Extended Bose–Hubbard model on the ladder with unequal legs at filling 1/3

Each site of the infinite ladder with unequal legs (one leg of A sites and one of B sites) holds any number of bosons, n = b†b. An A site (1/2 of all) has 2 AA bonds and 1 rung bond, and a B site has 2 BB bonds and 1 rung bond.
H = −Σ_AA K_ij − Σ_BB K_ij − Σ_rung K_ij + 2 Σ_AA n_i n_j + 2 Σ_BB n_i n_j + 2 Σ_rung n_i n_j + Σ u_i, with K_ij = b_i†b_j + h.c. and u = 3n(n − 1), to which B sites add 4n.
Bound e, the lowest energy per site at mean density ⟨n⟩ = 1/3.

Bounds and percentage ranges are rounded outwards (lower ends down, upper ends up). Gaps and other percentages come from the printed numbers.

Anderson's bound writes H as a sum of overlapping cluster Hamiltonians h, each at least its lowest level. Single bonds need no chemical potential here. Each h conserves N = Σ n, so small N can be diagonalized (levels at or near the minimum are rounded down, to certified floors). For the tail of large N, h is bounded by a sum of one-site floors, since ±K_ij ≤ n_i + n_j, and n_i n_j ≥ 0.
An AA bond has h = −K₁₂ + 2n₁n₂ + (1/3)(u₁ + u₂). On |1, 1⟩, |2, 0⟩ (symmetrized) it is [2, −2; −2, 2]. For N = 0…2 the lowest levels are 0, −1.0001, 0. For whole n the floor is n² − 2n ≥ n − 2 on each end, so h ≥ N − 4, which is at least −1 from N = 3 on.
A BB bond has h = −K₁₂ + 2n₁n₂ + (1/3)(u₁ + u₂). On |1, 1⟩, |2, 0⟩ (symmetrized) it is [14/3, −2; −2, 14/3]. For N = 0…2 the lowest levels are 0, 0.333, 2.667. For whole n the floor is n² − (2/3)n ≥ 0 on each end, so h ≥ 0 for all N.
A rung bond, from A to B, has h = −K₁₂ + 2n₁n₂ + (1/3)u₁ + (1/3)u₂. On |0, 2⟩, |1, 1⟩, |2, 0⟩ it is [14/3, −√2, 0; −√2, 10/3, −√2; 0, −√2, 2]. For N = 0…2 the lowest levels are 0, −0.5352, 0.93. For whole n the floor is n² − 2n ≥ n − 2 on A and n² − (2/3)n ≥ n − 2/3 on B, so h ≥ N − 8/3, which is at least 0.3333 from N = 3 on.
So e ≥ 1/2 × (−1.0001) + 1/2 × 0 + 1/2 × (−0.5352) ≥ −0.768.

Trial states bound e from above. The best Gutzwiller product of one-site states that was found has probabilities P(0), P(1), … ≈ 0.478, 0.484, 0.037, 0.001, <0.001, … with |⟨b⟩| = 0.68 on A, and 0.896, 0.102, 0.002, <0.001, … with |⟨b⟩| = 0.32 on B. From its unrounded amplitudes, on-site energy 0.3361, neighbours' interaction 0.385 and hopping −0.7856 give e ≤ −0.064. Products of clusters of 2 sites, holding all the rung bonds, give −0.099. Matrix-product states of bond dimension 2, 4, 8 and 12 give −0.225, −0.248, −0.253 and −0.253.

In the table, a cluster's bonds first have equal weights within a class, each with its share of its ends. Then each u, n, K_ij and n_i n_j gets its own weight. The chemical potential is optimized for every entry. Sectors up to the listed N are certified one by one, on symmetric states, which hold the lowest level by Perron–Frobenius. A star is all the bonds at one site. A double star is a bond and every bond that touches it. 'With all neighbours' adds every adjacent site, and all bonds among them. A ball of radius 2 has the sites within two steps of one, and their bonds. An asterisk means that the tail's floor is reached, so a higher N could do better. Gaps from the reweighted bounds to −0.253 are relative to T = 0.794, the size of the hopping energy in the matrix-product state.
clusters | sites | N ≤ | states in the largest sector | e ≥ (equal) | e ≥ (reweighted) | gap | seconds
bonds | 2, 2, 2 | 24 | 25 | −0.768 | −0.623 | 47% | 0.4
stars | 4, 4 | 8 | 95 | −0.428 | −0.362 | 14% | 0.6
4-rings | 4 | 6 | 44 | −0.427 | −0.427 | 22% | 0.08
double stars | 6, 6, 6 | 18 | 16852 | −0.402 | −0.314 | 7.7% | 22
two 4-rings on one bond | 6 | 11 | 2240 | −0.364 | −0.339 | 11% | 0.6
bonds with all neighbours | 6, 6, 6 | 13 | 4368 | −0.362 | −0.305 | 6.5% | 8
balls of radius 2 | 8, 8 | 14 | 58410 | −0.331* | −0.295* | 5.3% | 55
4-rings with all neighbours | 8 | 17 | 173052 | −0.315 | −0.293 | 5.0% | 95

Once averaged over the lattice's symmetries, a state has the same ⟨n⟩, ⟨u⟩ and ⟨K⟩ throughout each class, and reweighting exploits that. The optimum of the equally weighted 4-rings with all neighbours has these uncertified averages:
part | averages | its best share of the class's u or K
α: 2 A sites of degree 3 | ⟨n⟩ = 0.52, ⟨u⟩ = 0.20 | 0.83
β: 2 B sites of degree 3 | ⟨n⟩ = 0.09, ⟨u⟩ = 0.37 | 0.88
γ: 2 A sites of degree 2 | ⟨n⟩ = 0.63, ⟨u⟩ = 0.17 | 0.17
δ: 2 B sites of degree 2 | ⟨n⟩ = 0.12, ⟨u⟩ = 0.49 | 0.12
1 AA bond α–α | ⟨K⟩ = 0.86 | 0.63
2 rung bonds α–β | ⟨K⟩ = 0.41 | 1.00
2 AA bonds α–γ | ⟨K⟩ = 1.03 | 0.37
1 BB bond β–β | ⟨K⟩ = 0.17 | 0.15
2 BB bonds β–δ | ⟨K⟩ = 0.20 | 0.85
2 rung bonds γ–δ | ⟨K⟩ = 0.53 | <0.01
After reweighting, ⟨u⟩ = 0.20 on A sites, ⟨u⟩ = 0.41 on B sites, ⟨K⟩ = 0.99 on AA bonds, ⟨K⟩ = 0.46 on rung bonds and ⟨K⟩ = 0.19 on BB bonds. Leaving the weights of n, of u or of the bonds unoptimized gives −0.293, −0.301 or −0.308. With all weights free, also making equivalent sites agree on every P(n) up to n = 4 adds nothing visible. At the reweighted optimum (−0.293) the 8-site cluster has N = 2 and 3 with weights 0.33 and 0.67. Thus −0.293 ≤ e ≤ −0.253, and the Gutzwiller bound is too high by 23% to 29% of T.

With the hopping scaled by s, using reweighted two 4-rings on one bond:
s | e ≥ | Gutzwiller e ≤ | its largest |⟨b⟩|
1/4 | 0.217 | 0.313 | 0.46
1/2 | 0.056 | 0.246 | 0.45
3/4 | −0.133 | 0.121 | 0.66
5/4 | −0.555 | −0.268 | 0.69
3/2 | −0.778 | −0.483 | 0.69
2 | −1.237 | −0.933 | 0.68
As e is concave in s, the true hopping energy at s = 1 is at least (−1.237 + 0.253)/1 = −0.984 and at most (−0.253 − 0.217)/0.75 < −0.626.